Symmetry sectors of spinless fermions on a graph of six sites and eight bonds

The bonds ⟨ij⟩ are 1–2, 1–3, 2–4, 2–5, 3–4, 3–5, 4–6, 5–6. N fermions have H = Σ [V nᵢnⱼ − t(cᵢ†cⱼ + cⱼ†cᵢ)]. Enclose the lowest eigenvalue E₀, and find its symmetry, for
  (a) N = 3; t = 1; V = −2
  (b) N = 3; t = 1; V = −4

Bounds are rounded outwards (lower ones down, upper ones up), and the distance from E₀ to the levels of any other sector is rounded down.

(a) Label each site by its occupation, and order the creation operators by site. A symmetry relabels them, and reordering gives a sign. Split the 20 states by their signs under the site swap (1 6)(2 4)(3 5) and the site swap (1 6)(2 5)(3 4). In a sector, the amplitudes of a few configurations fix the rest, and each row below gives Hψ at one of them.

Sector (+ +), on 110100, 110010, 110001, 011100: [[−4, 0, −1, 1], [0, −4, −1, −1], [−1, −1, 0, 0], [1, −1, 0, −2]]. Each diagonal entry, less the sizes of the rest of its row, gives the start of a Gershgorin disc: −6, −6, −2, −4. So no level is below −6.

Sector (+ −), on 111000, 110100, 110010, 110001, 100110, 011100: [[−4, −2, −2, 0, 0, 0], [−1, −4, 0, −1, 1, 1], [−1, 0, −4, −1, −1, 1], [0, −1, −1, −2, 1, 0], [0, 2, −2, 2, 0, −2], [0, 1, 1, 0, −1, −4]]. Its characteristic polynomial is x⁶ + 18x⁵ + 112x⁴ + 248x³ − 96x² − 960x − 768 = (x + 4)(x² + 8x + 8)(x³ + 6x² − 24). At x = −6 − u, x³ + 6x² − 24 is −(u³ + 12u² + 36u + 24), which has no zero for u ≥ 0. The factor x² + 8x + 8 first vanishes at −4 − 2√2 ≈ −6.83 and x + 4 vanishes at −4. The lowest root is −4 − 2√2 ≈ −6.8284.

Sector (− +), on 111000, 110100, 110010, 110001, 100110, 011100: [[−4, −2, −2, 0, 0, 0], [−1, −4, 0, −1, 1, 1], [−1, 0, −4, −1, −1, 1], [0, −1, −1, −2, −1, 0], [0, 2, −2, −2, 0, 2], [0, 1, 1, 0, 1, −4]]. Its polynomial is that of (+ −).

Sector (− −), on 110100, 110010, 110001, 011100: [[−4, 0, −1, 1], [0, −4, −1, −1], [−1, −1, −4, 0], [1, −1, 0, −6]]. Its polynomial is x⁴ + 18x³ + 116x² + 316x + 308 = (x² + 8x + 14)(x² + 10x + 22). The factor x² + 10x + 22 first vanishes at −5 − √3 ≈ −6.73 and x² + 8x + 14 first vanishes at −4 − √2 ≈ −5.41. The lowest root is −5 − √3 ≈ −6.7321.

So E₀ = −4 − 2√2 ≈ −6.8284, in sectors (+ −) and (− +). Every level of the other sectors is at least 0.09 higher. A bound from the fully symmetric sector alone would have been false.

(b) Split the 20 states by their signs under the site swap (1 6)(2 4)(3 5) and the site swap (1 6)(2 5)(3 4).

Sector (+ +), on 110100, 110010, 110001, 011100: [[−8, 0, −1, 1], [0, −8, −1, −1], [−1, −1, −2, 0], [1, −1, 0, −6]]. Gershgorin's discs start at −10, −10, −4, −8. So no level is below −10.

Sector (+ −), on 111000, 110100, 110010, 110001, 100110, 011100: [[−8, −2, −2, 0, 0, 0], [−1, −8, 0, −1, 1, 1], [−1, 0, −8, −1, −1, 1], [0, −1, −1, −4, 1, 0], [0, 2, −2, 2, 0, −2], [0, 1, 1, 0, −1, −8]]. Its polynomial is x⁶ + 36x⁵ + 496x⁴ + 3184x³ + 8688x² + 2688x − 18432 = (x + 6)(x + 8)(x⁴ + 22x³ + 140x² + 168x − 384). At x = −10.68 − u, x⁴ + 22x³ + 140x² + 168x − 384 is u⁴ + 20.72u³ + 119.4944u² + 167.02…u + 0.625…, and at x = −10.67 it has the other sign, about −1.03. The factor x + 8 vanishes at −8 and x + 6 vanishes at −6. So the lowest root lies between −10.68 and −10.67.

Sector (− +), on 111000, 110100, 110010, 110001, 100110, 011100: [[−8, −2, −2, 0, 0, 0], [−1, −8, 0, −1, 1, 1], [−1, 0, −8, −1, −1, 1], [0, −1, −1, −4, −1, 0], [0, 2, −2, −2, 0, 2], [0, 1, 1, 0, 1, −8]]. Its polynomial is that of (+ −).

Sector (− −), on 110100, 110010, 110001, 011100: [[−8, 0, −1, 1], [0, −8, −1, −1], [−1, −1, −6, 0], [1, −1, 0, −10]]. Its polynomial is x⁴ + 32x³ + 376x² + 1920x + 3588 = (x² + 14x + 46)(x² + 18x + 78). The factor x² + 18x + 78 first vanishes at −9 − √3 ≈ −10.73 and x² + 14x + 46 first vanishes at −7 − √3 ≈ −8.73. The lowest root is −9 − √3 ≈ −10.7321.

So E₀ = −9 − √3 ≈ −10.7321, in sector (− −). Every level of the other sectors is at least 0.05 higher. A bound from the fully symmetric sector alone would have been false.